The order of the levels of the Lennard-Jones (6,3) potential

In the continuum in three dimensions, H = −∇² + V(r) (ħ = 1, mass ½), with V(r) = 30(1/r⁶ − 2/r³). A level's label starts with its number of radial nodes plus one. In what order do the lowest levels come, and how short a proof does each step have?

Bounds are rounded outwards (lower ones down, upper ones up), and each staircase's heights away from the curve that it bounds, sometimes with an extra margin. Gaps between levels come from the printed numbers.

At a fixed energy ε, the reduced radial function obeys w″ = Qw, with Q = ℓ(ℓ + 1)/r² + (V − ε). By Sturm's theorem its zeros count the sector's levels below ε, and raising Q can only remove zeros. So a staircase above Q can prove that one level is below ε, and a staircase below Q that the next is above. The table lists consecutive levels from a validated integration, with the running number of states, not counting spin. It then gives the gap to the next level, between the middles of their intervals and relative to the lower one's binding energy, a separating ε, and the fewest steps found for the two staircases, with at most 60 each and round radii.

level | E between | states | gap | ε | steps
1s | −16.39 and −16.38 | 1 | 8.9% | – | none found
1p | −14.93 and −14.92 | 4 | 19% | −13 | 17 + 27
1d | −12.12 and −12.11 | 9 | 32% | −10 | 14 + 9
1f | −8.180 and −8.179 | 16 | 53% | −6 | 11 + 9
2s | −3.850 and −3.849 | 17 | 7.9% | – | none found
1g | −3.546 and −3.545 | 26 | 9.8% | – | none found
2p | −3.198 and −3.197 | 29 | 37% | −2.6 | 34 + 25
2d | −2.013 and −2.012 | 34 | 71% | −1.3 | 21 + 13
2f | −0.5804 and −0.5803 | 41 | – | – | –

Three of these pairs of staircases are written out below. On a step of height ±k², let a be k times its length. Then y = w′/w becomes k(y + k tanh a)/(k + y tanh a) for +k², and k(y − k tan a)/(k + y tan a) for −k². w starts at zero, and the last step adds a zero if it's entered with y < −k. A wall is an infinitely high step, which starts w at zero or ends the count. Each row gives the radius where a step ends, its height (proved in interval arithmetic), a, the new y and the zeros so far. The proof itself uses unrounded a and y.

For 1d < −10, Q = 30/r⁶ − 60/r³ + 6/r² + 10, and a staircase above Q must give at least one zero:
r | height | a | y | zeros
0.65 | wall | – | ∞ | 0
0.74 | 203.6 | 1.284 | 16.64 | 0
0.81 | 55.6 | 0.5220 | 9.767 | 0
0.87 | 12.5 | 0.2121 | 6.660 | 0
0.94 | −4 | 0.1400 | 4.341 | 0
1.15 | −11.9 | 0.7244 | 0.6097 | 0
1.25 | −9 | 0.3000 | −0.2995 | 0
1.3 | −7.5 | 0.1369 | −0.6872 | 0
1.4 | −4.8 | 0.2191 | −1.263 | 0
1.5 | −2.4 | 0.1549 | −1.725 | 0
1.65 | 0.4 | 0.09487 | −2.244 | 0
1.9 | 3.6 | 0.4743 | −2.944 | 0
2.95 | 8.4 | 3.043 | 5.301 | 1
∞ | 10.1 | – | k ≈ 3.178 | 1

For 1f > −10, Q = 30/r⁶ − 60/r³ + 12/r² + 10, and a staircase below Q must give no zeros:
r | height | a | y | zeros
0.72 | 87.73 | 6.744 | 9.366 | 0
0.81 | 21.61 | 0.4184 | 6.236 | 0
0.89 | 0.4 | 0.05060 | 4.183 | 0
1.2 | −8.56 | 0.9070 | 0.1565 | 0
1.3 | −6.35 | 0.2520 | −0.4846 | 0
1.4 | −4 | 0.2000 | −0.9359 | 0
1.55 | −1.76 | 0.1990 | −1.403 | 0
1.8 | 1.04 | 0.2550 | −1.749 | 0
∞ | 4.29 | – | k ≈ 2.071 | 0

For 1f < −6, Q = 30/r⁶ − 60/r³ + 12/r² + 6, and a staircase above Q must give at least one zero:
r | height | a | y | zeros
0.69 | wall | – | ∞ | 0
0.8 | 126.6 | 1.238 | 13.32 | 0
0.88 | 22.1 | 0.3761 | 7.437 | 0
0.96 | −1.9 | 0.1103 | 4.560 | 0
1.2 | −10.3 | 0.7702 | 0.6082 | 0
1.3 | −7.9 | 0.2811 | −0.1913 | 0
1.4 | −5.7 | 0.2387 | −0.7877 | 0
1.55 | −2.9 | 0.2554 | −1.402 | 0
1.75 | −0.2 | 0.08944 | −2.006 | 0
2.15 | 2.9 | 0.6812 | −3.297 | 0
∞ | 6.1 | – | k ≈ 2.470 | 1

For 2s > −6, Q = 30/r⁶ − 60/r³ + 6, and a staircase below Q must give at most one zero:
r | height | a | y | zeros
0.71 | 72.5 | 6.045 | 8.515 | 0
0.81 | −0.7 | 0.08367 | 4.556 | 0
1.4 | −24.1 | 2.896 | 7.534 | 1
1.6 | −11.9 | 0.6899 | 1.673 | 1
1.75 | −6.9 | 0.3940 | 0.4590 | 1
1.95 | −4.2 | 0.4099 | −0.3931 | 1
2.2 | −1.6 | 0.3162 | −0.8984 | 1
2.7 | 0.6 | 0.3873 | −1.071 | 1
∞ | 3 | – | k ≈ 1.732 | 1

For 2d < −1.3, Q = 30/r⁶ − 60/r³ + 6/r² + 1.3, and a staircase above Q must give at least two zeros:
r | height | a | y | zeros
0.63 | wall | – | ∞ | 0
0.72 | 256.3 | 1.441 | 17.91 | 0
0.78 | 67.5 | 0.4930 | 10.86 | 0
0.83 | 18 | 0.2121 | 7.651 | 0
0.88 | −3.1 | 0.08803 | 5.418 | 0
0.94 | −14.3 | 0.2269 | 3.415 | 0
1.15 | −20.6 | 0.9531 | −1.444 | 0
1.25 | −17.7 | 0.4207 | −3.930 | 0
1.35 | −14.8 | 0.3847 | −9.359 | 0
1.75 | −6.8 | 1.043 | 2.682 | 1
1.85 | −5.6 | 0.2366 | 1.658 | 1
1.95 | −4.6 | 0.2145 | 1.019 | 1
2.05 | −3.8 | 0.1949 | 0.5750 | 1
2.15 | −3.1 | 0.1761 | 0.2474 | 1
2.25 | −2.5 | 0.1581 | −0.004571 | 1
2.4 | −1.8 | 0.2012 | −0.2785 | 1
2.6 | −1.1 | 0.2098 | −0.5318 | 1
2.8 | −0.6 | 0.1549 | −0.7312 | 1
3.2 | 0.1 | 0.1265 | −0.9751 | 1
4.1 | 0.8 | 0.8050 | −1.387 | 1
∞ | 1.4 | – | k ≈ 1.183 | 2

For 2f > −1.3, Q = 30/r⁶ − 60/r³ + 12/r² + 1.3, and a staircase below Q must give at most one zero:
r | height | a | y | zeros
0.72 | 79 | 6.399 | 8.888 | 0
0.81 | 12.9 | 0.3232 | 5.645 | 0
0.89 | −8.3 | 0.2305 | 3.404 | 0
1.55 | −17.3 | 2.745 | 7.827 | 1
1.75 | −7.7 | 0.5550 | 2.222 | 1
1.9 | −5 | 0.3354 | 1.071 | 1
2.05 | −3.5 | 0.2806 | 0.4566 | 1
2.2 | −2.5 | 0.2372 | 0.06952 | 1
2.35 | −1.6 | 0.1897 | −0.1716 | 1
2.55 | −1 | 0.2000 | −0.3878 | 1
2.9 | −0.4 | 0.2214 | −0.6150 | 1
3.7 | 0.3 | 0.4382 | −0.7245 | 1
∞ | 1 | – | k ≈ 1.000 | 1